Weighted Anderson clusters for the spin-(½, 1, 1, ½) Heisenberg chain of linked three-pointed stars

Each cell n ∈ ℤ has spins aₙ, bₙ, cₙ and dₙ of lengths ½, 1, 1 and ½ (ħ = 1), and

H = Σₙ [aₙ·bₙ + bₙ·cₙ + bₙ·dₙ − dₙ·aₙ₊₁].

Bound the ground-state energy per cell, e, by sharing each coupling among its copies in a finite cluster, equally and then optimally.

Gaps and percentage ranges come from the printed, rounded bounds, and the ranges are rounded outwards (lower ends down, upper ends up).

If the translates of K add up to H, then e is at least K's lowest level. All bounds are verified and rounded outwards. On the consecutive sites a₁, b₁, c₁, d₁, a₂ (written a₁…a₂), equal shares give

K = a₁·b₁ + b₁·c₁ + b₁·d₁ − d₁·a₂.

The sectors of K begin at −2.835 for total spin ½ (6 multiplets), −3.2073 for 3/2 (7), −1.220 for 5/2 (4) and 1.75 for 7/2 (1). The lowest is a root of 64λ³ + 176λ² − 116λ − 71. So e ≥ −3.208.

On a₁…d₂, equal shares give

K = (1/2) (a₁·b₁ + a₂·b₂ + b₁·c₁ + b₂·c₂ + b₁·d₁ + b₂·d₂) − d₁·a₂.

The lowest sectors of K begin at −2.923 for total spin 0 (30 multiplets), −3.063 for 1 (72), −3.1864 for 2 (76) and −2.228 for 3 (52). So e ≥ −3.187.

The lowest multiplet has ⟨a₁·b₁⟩ = −0.77 and ⟨a₂·b₂⟩ = −0.66; ⟨b₁·d₁⟩ = −0.66 and ⟨b₂·d₂⟩ = −0.77. To first order, moving part of a positive coupling to a copy with a higher mean raises the level. Optimizing and rounding gives

K = 0.45 a₁·b₁ + 0.55 a₂·b₂ + 0.5 b₁·c₁ + 0.5 b₂·c₂ + 0.55 b₁·d₁ + 0.45 b₂·d₂ − d₁·a₂.

The lowest sectors of K begin at −2.936 for total spin 0, −3.058 for 1, −3.180 for 2 and −2.227 for 3. So e ≥ −3.180. This cluster's −3.1791 in the table below uses the shares before rounding.

Matrix-product states of bond dimension χ give e ≤ −3.039 (χ = 2), −3.168 (χ = 4), −3.1690 (χ = 8) and −3.16909 (χ = 16 to 48). For 10 of the 23 clusters tried, picked by their results, the table has the lower bound with equal shares, that level's total spin, and the bound with optimized shares. A gap is the distance to −3.16909 as a fraction of |e| ≈ 3.16909.

cluster | spins | states | equal shares | total spin | gap | optimized | gap | time
a₁…a₂ | 5 | 72 | −3.208 | 3/2 | 1.2% | −3.208 | 1.2% | 0.01 s
d₁…a₃ | 6 | 144 | −3.200 | 2 | 0.98% | −3.200 | 0.98% | 0.01 s
a₁…b₂ | 6 | 216 | −3.340 | ½ | 5.4% | −3.208 | 1.2% | 0.03 s
c₁…d₂ | 6 | 216 | −3.208 | degenerate | 1.2% | −3.208 | 1.2% | 0.01 s
b₁…c₂ | 6 | 324 | −3.502 | 1 | 11% | −3.502 | 11% | 0.01 s
c₁…a₃ | 7 | 432 | −3.200 | degenerate | 0.98% | −3.200 | 0.98% | 0.01 s
a₁…d₂ | 8 | 1296 | −3.187 | 2 | 0.57% | −3.1791 | 0.32% | 0.07 s
a₁…a₃ | 9 | 2592 | −3.189 | 5/2 | 0.63% | −3.1791 | 0.32% | 0.1 s
d₁…a₄ | 10 | 5184 | −3.189 | 3 | 0.63% | −3.1791 | 0.32% | 0.2 s
d₁…b₄ | 11 | 15552 | −3.283 | 2 | 3.6% | −3.1790 | 0.31% | 3 s

So −3.1790 ≤ e ≤ −3.16909. The lower bound comes from the row d₁…b₄, by a separate certificate that is not printed. The cluster b₁…c₂, which cuts a₁·b₁ on the left and b₂·d₂ on the right, leaves an optimized gap of 0.33291, which is 11 times the 0.03091 of d₁…a₃, which cuts b₁·d₁ on the left and a₃·b₃ on the right. On a₁…a₃ optimizing gains 0.0099. With the rest kept equal, reweighting aₙ·bₙ, bₙ·cₙ and bₙ·dₙ alone recovers 25% of the unrounded gain; dₙ·aₙ₊₁ alone, 49% (separate gains need not add up).

On d₁…b₄, the rounded shares below, listed from left to right, prove e ≥ −3.1791. This cluster's −3.1790 in the table above uses the shares before rounding. At the optimum, some state of the lowest level gives all copies of a term one mean. The means are uncertified.

term | copies' means at equal shares | new shares | common mean at the optimum | trial state
aₙ·bₙ | −0.59, −0.59, −0.99 | 0.44, 0.56, 0 | −0.716 | −0.713
bₙ·cₙ | −1.61, −1.61 | 0.5, 0.5 | −1.545 | −1.553
bₙ·dₙ | −0.75, −0.75 | 0.56, 0.44 | −0.715 | −0.713
dₙ·aₙ₊₁ | 0.23, 0.19, 0.17 | −0.03, −0.93, −0.04 | 0.202 | 0.191

The classical energy is −2.25, so fluctuations deepen it by 40.8 to 41.3%. Linear spin-wave theory gives −3.1183, above [−3.1790, −3.16909].

With coupling J on dₙ·aₙ₊₁, the cluster a₁…d₂ has these rounded best shares. The upper bounds use χ ≤ 16.

J | equal-share bound | shares of aₙ·bₙ | bₙ·cₙ | bₙ·dₙ | e ≥ | e ≤
−0.25 | −3.0393 | 0.48, 0.52 | 0.5, 0.5 | 0.52, 0.48 | −3.0385 | −3.0373
−0.5 | −3.0846 | 0.45, 0.55 | 0.5, 0.5 | 0.55, 0.45 | −3.0823 | −3.0784
−1.5 | −3.297 | 0.4, 0.6 | 0.5, 0.5 | 0.6, 0.4 | −3.285 | −3.267
−2 | −3.412 | 0.4, 0.6 | 0.5, 0.5 | 0.6, 0.4 | −3.395 | −3.372